Building the Kantorovich potential of three electrons on 10 sites of a kagome lattice

A finite lattice model has three electrons, at most one per site. Along two unit vectors at 60°, the sites are A (5,0), B (4,1), C (2,2), D (3,2), E (2,3), F (4,3), G (1,4), H (2,4), J (3,4), K (0,5):

       A
      B
   C D
    E   F
   G H J
  K

The softened Coulomb pair energy 120/√(r² + 1) is rounded to w = 85, 60, 54, 42, 38, 33, 32, 29, 24 at squared distances r² = 1, 3, 4, 7, 9, 12, 13, 16, 25. The mean occupations are ρ = A 0.25, B 0.25, C 0.35, D 0.4, E 0.25, F 0.3, G 0.4, H 0.2, J 0.15, K 0.45. A plan is a mixture of configurations (lists of occupied sites) with these means, and V is the least mean repulsion of any plan. No quantum state with these occupations has less.

The pair energies are
   B  C  D  E  F  G  H  J  K
A 85 42 54 38 42 29 32 33 24
B    60 85 54 54 38 42 42 29
C       85 85 42 60 54 42 42
D          85 60 54 60 54 38
E             54 85 85 60 54
F                42 60 85 33
G                   85 54 85
H                      85 60
J                         42

Given any potential u on the sites, call a configuration's repulsion minus its sum of u its net energy. If c is the lowest of the 120 net energies, averaging gives V ≥ c + Σ u_i ρ_i. Start from the Hartree potential Σ_{j≠i} w_ij ρ_j, rounded: u = A 113, B 149, C 153, D 163, E 187, F 133, G 157, H 174, J 153, K 119. The lowest is BEJ, with c = 156 − 149 − 187 − 153 = −333, so V ≥ −333 + 445 = 112.

If every lowest configuration has at most k electrons in a set S, but ρ(S) > k, raising u on S by δ gains δ(ρ(S) − k), until a fuller configuration ties. Each step scans many sets for an S with a large gain. It lists the configurations that are lowest, then one that ties with them soonest and its present net energy.
1. S = CDFK has ρ = 1.5 but gets none from BEJ. BCH has 1 there, at 156 − 149 − 153 − 174 = −320, so δ = 13. Now u = (113, 149, 166, 176, 187, 146, 157, 174, 153, 132), c = −333, V ≥ 131.5.
2. S = AG has ρ = 0.65 but gets none from BCH, BEJ. ACH has 1 there, at 128 − 113 − 166 − 174 = −325, so δ = 8. Now u = (121, 149, 166, 176, 187, 146, 165, 174, 153, 132), c = −333, V ≥ 136.7.
3. S = ABDFK has ρ = 1.65 but gets 1 from ACH, BCH, BEJ, BGJ, CFG. BEK has 2 there, at 137 − 149 − 187 − 132 = −331, so δ = 2. Now u = (123, 151, 166, 178, 187, 148, 165, 174, 153, 134), c = −335, V ≥ 138.
4. S = CDK has ρ = 1.2 but gets at most 1 from ACH, BCH, BEJ, BEK, BGJ, CFG, DFG. CFK has 2 there, at 117 − 166 − 148 − 134 = −331, so δ = 4. Now u = (123, 151, 170, 182, 187, 148, 165, 174, 153, 138), c = −339, V ≥ 138.8.
5. S = AGK has ρ = 1.1 but gets at most 1 from ACH, BCH, BEK, CFG, CFK, DFG, DJK. ADG has 2 there, at 137 − 123 − 182 − 165 = −333, so δ = 6. Now u = (129, 151, 170, 182, 187, 148, 171, 174, 153, 144), c = −345, V ≥ 139.4.
6. S = GHK has ρ = 1.05 but gets 1 from ACH, ADG, BEK, CFG, CFK, DFG, DJK. DHK has 2 there, at 158 − 182 − 174 − 144 = −342, so δ = 3. Now u = (129, 151, 170, 182, 187, 148, 174, 177, 153, 147), c = −348, V ≥ 139.55.

The lowest configurations can now be mixed into ρ, and such a plan attains the bound:
probability | configuration | repulsion | sum of u
0.25 | BEK | 54 + 29 + 54 = 137 | 485
0.2 | CFG | 42 + 60 + 42 = 144 | 492
0.15 | ACH | 42 + 32 + 54 = 128 | 476
0.15 | DJK | 54 + 38 + 42 = 134 | 482
0.1 | ADG | 54 + 29 + 54 = 137 | 485
0.1 | DFG | 60 + 54 + 42 = 156 | 504
0.05 | DHK | 60 + 38 + 60 = 158 | 506
Hence V = 0.25·137 + 0.2·144 + 0.15·128 + 0.15·134 + 0.1·137 + 0.1·156 + 0.05·158 = 139.55, which is 82.85 below the mean field, Σ_{i<j} w_ij ρ_i ρ_j = 222.4. Relative to that 82.85, the gap was 33% initially, 9.7% after step 1, 1.9% after step 3 and 0.18% after step 5.